Antiferromagnetic spin-1 bosons on the diamond chain at filling 1

Each site of the infinite diamond chain (each hub A is linked to the next through two B sites, which share a rung) holds any number of spin-1 bosons, with Cartesian components a, b, c, total number n and total spin S. An A site (1/3 of all) has 4 side bonds, and a B site has 2 side bonds and 1 rung bond.
H = −Σ_side K_ij − ¼ Σ_rung K_ij + Σ u_i, with K_ij = a_i†a_j + b_i†b_j + c_i†c_j + h.c. and u = (3/2)n(n − 1) + ¾(S² − 2n).
Bound e, the lowest energy per site at mean density ⟨n⟩ = 1.

Bounds and percentage ranges are rounded outwards (lower ends down, upper ends up). Gaps and other percentages come from the printed numbers.

Anderson's bound writes H as a sum of overlapping cluster Hamiltonians h, each at least its lowest level. A chemical potential handles the density: replacing u by v = u + 0.7n shifts e by 0.7. Each h conserves N = Σ n, so small N can be diagonalized (levels at or near the minimum are rounded down, to certified floors). For the tail of large N, h is bounded by a sum of one-site floors, since ±K_ij ≤ n_i + n_j, and S² ≥ 0 gives u ≥ −3n + (3/2)n².
A side bond, from A to B, has h = −K₁₂ + ¼v₁ + (4/9)v₂. For N = 0…6 the lowest levels are 0, −0.759, −1.5186, −1.482, −1.465, −0.477, 0.491. For whole n the floor is 0.375n² − 1.575n ≥ 2n − 8.5 on A and (2/3)n² − (91/45)n ≥ 2n − 91/15 on B, so h ≥ 2N − 437/30, which is at least −0.5667 from N = 7 on.
A rung bond has h = −¼K₁₂ + (1/9)(v₁ + v₂). For N = 0…5 the lowest levels are 0, −0.172, −0.3445, −0.265, −0.198, 0.228. For whole n the floor is (1/6)n² − (91/180)n ≥ 0.6n − 109/60 on each end, so h ≥ 0.6N − 109/30, which is at least −0.0334 from N = 6 on.
So e ≥ −0.7 + 4/3 × (−1.5186) + 1/3 × (−0.3445) ≥ −2.840.

Trial states bound e from above. The best Gutzwiller product of one-site states that was found has probabilities P(0), P(1), … ≈ 0.210, 0.451, 0.276, 0.058, 0.005, <0.001, … with a condensate amplitude of 1.03 on A, and 0.323, 0.475, 0.182, 0.019, 0.001, <0.001, … with a condensate amplitude of 0.88 on B. From its unrounded amplitudes, on-site energy 0.5717 and hopping −2.5546 give e ≤ −1.982. Products of clusters of 2 sites, holding 1/4 of the side bonds and 1/2 of the rung bonds, give −2.004. Matrix-product states of bond dimension 2, 4 and 8 give −2.043, −2.109 and −2.131.

In the table, a cluster's bonds first have equal weights within a class, each with its share of its ends. Then each u, n and bond gets its own weight. The chemical potential is optimized for every entry. Sectors up to the listed N (lower for a row's smaller clusters) are certified one by one, on symmetric states, which hold the lowest level by Perron–Frobenius. Gaps from the reweighted bounds to −2.131 are relative to T = 2.59, the size of the hopping energy in the matrix-product state.
clusters | sites | N ≤ | states in the largest sector | e ≥ (equal) | e ≥ (reweighted) | gap | seconds
bonds | 2, 2 | 11 | 4368 | −2.839 | −2.834 | 27% | 1
pairs of adjacent bonds of one class + rung bonds | 3, 3, 2 | 11 | 38232 | −2.498 | −2.450 | 12% | 9
triangles | 3 | 11 | 38232 | −2.453 | −2.453 | 12% | 3

Once averaged over the lattice's symmetries, a state has the same ⟨n⟩, ⟨u⟩ and ⟨K⟩ throughout each class, and reweighting exploits that. The optimum of the equally weighted pairs of adjacent bonds of one class + rung bonds has these uncertified averages (leaving out a cluster whose bonds' best weights are nearly 0, where any missing share lies):
part | averages | its best share of the class's u or K
α: 1 B site of degree 2 | ⟨n⟩ = 1.01, ⟨u⟩ = 0.34 | 0.99
β: 2 A sites of degree 1 | ⟨n⟩ = 1.50, ⟨u⟩ = 0.69 | 0.99
2 side bonds α–β | ⟨K⟩ = 2.27 | 1.00
γ: 2 B sites of degree 1 | ⟨n⟩ = 1.00, ⟨u⟩ = 0.00 | <0.01
1 rung bond γ–γ | ⟨K⟩ = 2.00 | 1.00
After reweighting, ⟨u⟩ = 0.00 to 0.19 on B sites, ⟨u⟩ = 0.48 on A sites, ⟨K⟩ = 1.95 on side bonds and ⟨K⟩ = 1.74 on rung bonds. Leaving the weights of n, of u or of the bonds unoptimized gives −2.469, −2.473 or −2.458. With all weights free, also making equivalent sites agree on every P(n) up to n = 4 gives −2.449. Thus −2.449 ≤ e ≤ −2.131, and the Gutzwiller bound is too high by 5.7% to 19% of T.

With the hopping scaled by s, using reweighted bonds:
s | e ≥ | Gutzwiller e ≤
1/4 | −0.709 | −0.345
1/2 | −1.417 | −0.806
3/4 | −2.126 | −1.364
5/4 | −3.549 | −2.636
3/2 | −4.269 | −3.310
2 | −5.721 | −4.697
As e is concave in s, the true hopping energy at s = 1 is at least (−5.721 + 2.131)/1 = −3.59 and at most (−2.131 + 0.709)/0.75 = −1.896.